Cluster expansion of a lattice gas on the two-sublattice honeycomb lattice: how to share the energy among clusters

The infinite two-sublattice honeycomb lattice consists of the integer points (x, y) with x − y ≡ 1 (type A) or 2 (type B) mod 3, with metric R² = x² + xy + y². Each site has an occupation n = 0 or 1, and H = Σ V nᵢnⱼ + Σ W nᵢnⱼnₖ − Σ μ nᵢ, counting each pair once, with couplings labelled by symmetry class. W acts on every image of the triangle (1,0), (0,1), (0,2) (3/2 per site).

class | R² | example | pairs per site
1 | 1 | (1,0) to (0,1), A–B | 3/2
2 | 3 | (1,0) to (0,2), A–A | 3/2
2′ | 3 | (2,0) to (0,1), B–B | 3/2

Bound the ground-state energy per site, E₀, for (V₁, V₂, V₂′, W, μ) = (3, 1, 1, 1, 9), (4, 1, 1, 2, 14) and (10, 2, 3, −2, 16).

Lower bounds given as decimals are rounded down. Gaps come from the printed bounds.

With spatial averages θ = ⟨n⟩, P = ⟨nᵢnⱼ⟩ and T = ⟨nᵢnⱼnₖ⟩, the energy per site is E = (3/2)V₁P₁ + (3/2)V₂P₂ + (3/2)V₂′P₂′ + (3/2)WT − (1/2)μθ_A − (1/2)μθ_B. If a cluster's energy ε averages to E over its symmetry images, then E₀ ≥ min ε. Equal shares divide each coefficient by the number of such terms in the cluster. Optimized shares, from a linear program, move weight between terms that are congruent under the lattice's symmetries. Consistent marginals also allow differences of congruent products that are not in H, which average to zero too. Every bound is checked exactly on all states. The clusters need not be nested, and a site's letter also stands for its value.

sites | cluster | terms in θ_A, θ_B, P₁, P₂, P₂′, T | states up to symmetry
6 | a (1,0), b (2,0), c (0,1), d (2,1), e (0,2), f (1,2) | 3, 3, 6, 3, 3, 3 | 20
7 | a (1,0), b (2,0), c (−1,1), d (0,1), e (2,1), f (0,2), g (1,2) | 4, 3, 7, 5, 3, 5 | 80
10 | a (2,−2), b (0,−1), c (1,−1), d (3,−1), e (1,0), f (2,0), g (−1,1), k (0,1), l (2,1), m (0,2) | 7, 3, 9, 12, 3, 9 | 208
12 | a (0,−2), b (2,−2), c (0,−1), d (1,−1), e (−2,0), f (−1,0), g (1,0), k (2,0), l (−1,1), m (0,1), o (−2,2), p (0,2) | 6, 6, 12, 9, 9, 9 | 816

The 6-site cluster can be checked by hand. The table below lists its states up to symmetry, with their sums of the terms in θ_A, θ_B, P₁, P₂, P₂′, T, and their energies.
For (3, 1, 1, 1, 9), equal shares for (θ_A, θ_B, P₁, P₂, P₂′, T) are (−3/2, −3/2, 3/4, 1/2, 1/2, 1/2), which gives ε₁ ≥ −7/2.
For (4, 1, 1, 2, 14), equal shares are (−7/3, −7/3, 1, 1/2, 1/2, 1), which gives ε₂ ≥ −19/3.
For (10, 2, 3, −2, 16), equal shares are (−8/3, −8/3, 5/2, 1, 3/2, −1), which gives ε₃ ≥ −16/3.

abcdef | sums of its terms | 4ε₁ | 6ε₂ | 6ε₃
000000 | 0, 0, 0, 0, 0, 0 | 0 | 0 | 0
000001 | 0, 1, 0, 0, 0, 0 | −6 | −14 | −16
000010 | 1, 0, 0, 0, 0, 0 | −6 | −14 | −16
000011 | 1, 1, 1, 0, 0, 0 | −9 | −22 | −17
000110 | 2, 0, 0, 1, 0, 0 | −10 | −25 | −26
000111 | 2, 1, 2, 1, 0, 1 | −8 | −21 | −18
001001 | 0, 2, 0, 0, 1, 0 | −10 | −25 | −23
001011 | 1, 2, 2, 0, 1, 0 | −10 | −27 | −9
001100 | 1, 1, 0, 0, 0, 0 | −12 | −28 | −32
001101 | 1, 2, 1, 0, 1, 0 | −13 | −33 | −24
001110 | 2, 1, 1, 1, 0, 0 | −13 | −33 | −27
001111 | 2, 2, 3, 1, 1, 1 | −9 | −26 | −10
011001 | 0, 3, 0, 0, 3, 0 | −12 | −33 | −21
011011 | 1, 3, 2, 0, 3, 0 | −12 | −35 | −7
011110 | 2, 2, 2, 1, 1, 0 | −14 | −38 | −19
011111 | 2, 3, 4, 1, 3, 1 | −8 | −28 | 7
100110 | 3, 0, 0, 3, 0, 0 | −12 | −33 | −30
100111 | 3, 1, 2, 3, 0, 1 | −10 | −29 | −22
101111 | 3, 2, 4, 3, 1, 2 | −6 | −22 | −5
111111 | 3, 3, 6, 3, 3, 3 | 0 | −12 | 21

For (3, 1, 1, 1, 9), take vacancies only at (0,−1), (1,0), (2,0), (4,0), (5,0), (−1,1), (1,2), (0,4), with periods (3,3), (−3,6) (18-site 3×3 cell). Its moments (θ_A, θ_B, P₁, P₂, P₂′, T) are (5/9, 5/9, 5/27, 8/27, 8/27, 0), so E₀ ≤ −59/18. The table gives a lowest state of each cluster under equal shares, and its lower bounds. Gaps, in brackets, are relative to the ordering energy (a uniformly random configuration’s energy minus this one’s), −39/16 + 59/18 = 121/144. An entry “same” repeats the bound to its left.

sites | lowest state | equal | optimized | marginals
6 | 011110 | −7/2 (26%) | same | same
7 | 0110011 | −533/140 (63%) | −27/8 (12%) | same
10 | 0111000111 | −107/28 (65%) | −79/24 (1.7%) | −23/7 (0.94%)
12 | 110011110011 | −55/12 (155%) | −33/10 (2.6%) | same

So −23/7 ≤ E₀ ≤ −59/18. On 7 sites equal shares pick 0110011, which, averaged over the cluster's symmetries, gives ⟨d⟩ = 0 but ⟨b⟩ = 1, although these are congruent. On 10 sites optimized shares still allow 0010101011 (1/6), 0011101011 (5/12), 0110010111 (1/3) and 0110011011 (1/12), which give ⟨aeg⟩ = 1/6 but ⟨abd⟩ = 7/36.

For (4, 1, 1, 2, 14), take vacancies only where 4x − y ≡ 1, 4, 7, 14, 16 mod 21 (14-site √7×√7 cell). Its moments are (3/7, 6/7, 2/7, 1/7, 5/7, 0), so E₀ ≤ −6. Gaps, in brackets, are relative to the ordering energy, −35/8 + 6 = 13/8. Consistent marginals gain nothing over optimized shares on these clusters.

sites | lowest state | equal | optimized
6 | 011110 | −19/3 (21%) | same
7 | 1110011 | −6.803 (49%) | −49/8 (7.7%)
10 | 0111000111 | −79/12 (36%) | −6
12 | 110011110011 | −23/3 (103%) | −6

So E₀ = −6. On 7 sites equal shares pick 1110011, which gives ⟨ac⟩ = 1 but ⟨ae⟩ = 0.

For (10, 2, 3, −2, 16), take particles on type A and vacancies on type B. Its moments are (1, 0, 0, 1, 0, 0), so E₀ ≤ −5. Gaps, in brackets, are relative to the ordering energy, −11/4 + 5 = 9/4. Consistent marginals gain nothing over optimized shares on these clusters.

sites | lowest state | equal | optimized
6 | 001100 | −16/3 (15%) | same
7 | 0110010 | −91/15 (47%) | −21/4 (11%)
10 | 0011001011 | −545/84 (66%) | −5
12 | 110010010011 | −8 (133%) | −5

So E₀ = −5.

The linear programs for the two largest clusters took 0.09 s on 10 sites and 0.3 s on 12 sites.